Stability against breakup of t d p̄ p̄

Four point charges move in continuous three-dimensional space, with H = Σ pᵢ²/2mᵢ + Σᵢ<ⱼ qᵢqⱼ/rᵢⱼ and ħ = 1. Particles 1 to 4 are t, d, p̄, p̄, with charges +1, +1, −1, −1 and masses 26.58, 17.75, 8.88, 8.88 in muon masses, so that energies are in muonic hartree. Only Coulomb forces act, and nothing decays. E is the bottom of the spectrum, at zero total momentum, with identical particles symmetric in space. Labels such as 13 name groups of particles. Is there a bound state, and by how much?

All bounds are rounded outwards (lower ones down, upper ones up), with T and the required −V rounded up. Percentages come from the printed numbers and, except the first trial function's, are rounded down.

By the HVZ theorem the continuum starts at the lowest breakup into two fragments. A trial energy proves binding only against lower bounds on those. A fragment with no attraction counts as 0, and a pair with attraction −g/r and ν = 1/mᵢ + 1/mⱼ has −g²/(2ν). Triples are bounded below by a verified local energy (Barta) or by their pairs. Upper bounds come from Gaussians or from their own breakups. Rounded outwards:
13 (t p̄), 14: g = 1, ν = 1/26.58 + 1/8.88, energy [−3.3282, −3.3281]
23 (d p̄), 24: g = 1, ν = 1/17.75 + 1/8.88, energy [−2.9595, −2.9594]
123 (t d p̄), 124: [−3.4070, −3.3846], at least 1.6% below its pair 13
134 (t p̄ p̄): [−3.5009, −3.4802], at least 4.5% below its pair 13
234 (d p̄ p̄): [−3.1146, −3.0929], at least 4.5% below its pair 23

The breakups, up to symmetry, are:
fragments | their charges | energy
13 + 24 | 0, 0 | [−6.2877, −6.2875]
134 + 2 | −1, +1 | [−3.5009, −3.4802]
123 + 4 | +1, −1 | [−3.4070, −3.3846]
234 + 1 | −1, +1 | [−3.1146, −3.0929]
12 + 34 | +2, −2 | 0
The lowest is 13 + 24.

A first trial function is exp(−Σ aᵢⱼrᵢⱼ²), with a₁₃ = a₁₄ = 5.5, a₂₃ = a₂₄ = 4.1 and the rest zero. Its kinetic energy is (3/2)Σaν ≈ (3/2)(2 × 5.5 × 0.1502 + 2 × 4.1 × 0.1690) ≈ 4.56. Each ⟨1/r⟩ is √(8/(πΩ)), where Ω is the pair's resistance in a network of conductances aᵢⱼ: Ω₁₂ = 0.2129, Ω₁₃ = Ω₁₄ = 0.1430, Ω₂₃ = Ω₂₄ = 0.1740, Ω₃₄ = 0.2083. The potential energy is 3.458 − 2 × 4.220 − 2 × 3.826 + 3.496 ≈ −9.14. The total, about −4.58, is 27% short of −6.2877.

Sums of such Gaussians, symmetrized and with every aᵢⱼ locally optimized as a random search adds terms, under a growing cap on their widths, give in ball arithmetic the upper bounds U. Margins are relative, and rounded down.
Gaussians | U | margin below −6.2877 | seconds
1 | −5.34 | −15.1% | 0.03
3 | −6.13 | −2.51% | 0.1
8 | −6.42 | 2.10% | 0.3
20 | −6.5196 | 3.68% | 1.1
60 | −6.5404 | 4.01% | 2.9
200 | −6.5421 | 4.04% | 14

U first passes −6.2877 with eight Gaussians. The system is bound, by at least 0.254. A separate comparison with the clamped-nuclei curve of H₂ gives E ≥ −7.242, so the binding energy is at most 0.955.

In the last trial state (⟨1/r⟩ is rounded so as to raise the energy, and ⟨r⟩ is uncertified):
pairs | qᵢqⱼ | ⟨1/r⟩ | ⟨r⟩ | ⟨r⟩ of the pair alone
12 | +1 | 2.9833 | 0.429 | –
13, 14 | −1 | 4.9495 | 0.329 | 0.225
23, 24 | −1 | 4.5091 | 0.350 | 0.253
34 | +1 | 2.8499 | 0.464 | –
Its potential energy is thus V ≤ −13.084, and its kinetic energy is found to be T ≤ 24.563/m₁ + 19.211/m₂ + 20.139/m₃ + 20.139/m₄. For other masses the same state, best dilated, gives E ≤ −V²/(4T). That proves binding if it's below each breakup whose fragments don't have opposite charges, since a 1/r tail binds any that do. For example:
change | T | E ≤ | those breakups ≥ | verdict
m₁ × 0.8 | 6.7733 | −6.318 | −6.092 (13 + 24) | bound
m₁ × 1.25 | 6.3575 | −6.731 | −6.464 (13 + 24) | bound
m₂ × 0.8 | 6.8129 | −6.281 | −6.060 (13 + 24) | bound
m₂ × 1.25 | 6.3258 | −6.765 | −6.500 (13 + 24) | bound
m₃ × 0.8 | 7.1093 | −6.019 | −5.865 (14 + 23) | bound
m₃ × 1.25 | 6.0887 | −7.029 | −6.875 (13 + 24) | bound
m₃ and m₄ × 0.8 | 7.6762 | −5.575 | −5.340 (13 + 24) | bound
m₃ and m₄ × 1.25 | 5.6351 | −7.594 | −7.330 (13 + 24) | bound
At the original masses it's enough that −V ≥ 12.828 > √(4 × 6.5423 × 6.2877). The repulsions add up to at most 5.834 and can only raise thresholds, so they could all be 4.3% stronger.

Suppose that only one level of the trial state's symmetry lay below ρ = −6.2877, which isn't proved. With the state's variance of 0.811 and ρ − U ≥ 0.254, Temple's inequality would give E ≥ −6.542112 − 0.811/0.254 ≥ −9.74, no better than −7.242. A further calculation, which weights the residual by the inverse kinetic energy (Lehmann and Goerisch), would give −6.54591. Without the hypothesis, this shows only that some level lies between that value and ρ.